A sum of squares for two coupled anharmonic coordinates

(a) A particle in two dimensions has H = −∇² + V with V = x⁴ − 2x²y + 9x² + 2y² (ħ²/2m = 1). E₀ is its lowest energy. Enclose E₀ between a sum of squares and a Gaussian.
(b) As in (a), with V = x⁴ − 2x²y + 9x² + 4y².
(c) As in (a), with V = x⁴ − 2x²y + 9x² + 9y².

Bounds are rounded outwards (lower ones down, upper ones up). Gaps and percentages come from the rounded numbers as printed.

(a) For any real vector field W, H = ΣAᵢ†Aᵢ + U with Aᵢ = ∂ᵢ + Wᵢ and U = V + div W − |W|². So E₀ ≥ min U.

W = (3x, y) has div W = 4 and |W|² = 9x² + y², so
  U = x⁴ − 2x²y + y² + 4
    = (x² − y)² + 4
and E₀ ≥ 4.

W = (3x, 6y/5 − 2x²/5) has div W = 21/5 and |W|² = 4x⁴/25 − 24x²y/25 + 9x² + 36y²/25, so
  U = 21x⁴/25 − 26x²y/25 + 14y²/25 + 21/5
    = (21/25)(x² − 13y/21)² + 5y²/21 + 21/5
and E₀ ≥ 21/5 = 4.2.

Upper bound. Let ψ² be Gaussian with variances (α, β) and mean (0, y₀), so that its kinetic energy is 1/(4α) + 1/(4β). Here ⟨V⟩ = 3α² − 2y₀α + 9α + 2y₀² + 2β. With α = 1/6, β = 1/3 and y₀ = 1/6, E₀ ≤ (3/2 + 3/4) + (1/12 − 1/18 + 3/2 + 13/18) = 9/2 = 4.5.

So 4.20 ≤ E₀ ≤ 4.50, a gap of 6.7% of the zero-point energy. Numerically (uncertified) E₀ ≈ 4.476. On the same scale the lower bounds 4.00 and 4.20 miss it by 11% and 6.2%, and the upper by 0.54%.

(b) W = (3x, 17y/10) has div W = 47/10 and |W|² = 9x² + 289y²/100, so
  U = x⁴ − 2x²y + 111y²/100 + 47/10
    = (x² − y)² + 11y²/100 + 47/10
and E₀ ≥ 47/10 = 4.7.

Upper bound. Here ⟨V⟩ = 3α² − 2y₀α + 9α + 4y₀² + 4β. With α = 1/6, β = 1/4 and y₀ = 0, E₀ ≤ (3/2 + 1) + (1/12 + 3/2 + 1) = 61/12 < 5.084.

So 4.700 ≤ E₀ ≤ 5.084, a gap of 7.6% of the zero-point energy. Numerically (uncertified) E₀ ≈ 5.0693. On the same scale the lower bound misses it by 7.3%, and the upper by 0.29%.

(c) W = (3x, 45y/16) has div W = 93/16 and |W|² = 9x² + 2025y²/256, so
  U = x⁴ − 2x²y + 279y²/256 + 93/16
    = (x² − y)² + 23y²/256 + 93/16
and E₀ ≥ 93/16 > 5.812.

Upper bound. Here ⟨V⟩ = 3α² − 2y₀α + 9α + 9y₀² + 9β. With α = 1/6, β = 1/6 and y₀ = 0, E₀ ≤ (3/2 + 3/2) + (1/12 + 3/2 + 3/2) = 73/12 < 6.084.

So 5.812 ≤ E₀ ≤ 6.084, a gap of 4.5% of the zero-point energy. Numerically (uncertified) E₀ ≈ 6.0740. On the same scale the lower bound misses it by 4.3%, and the upper by 0.16%.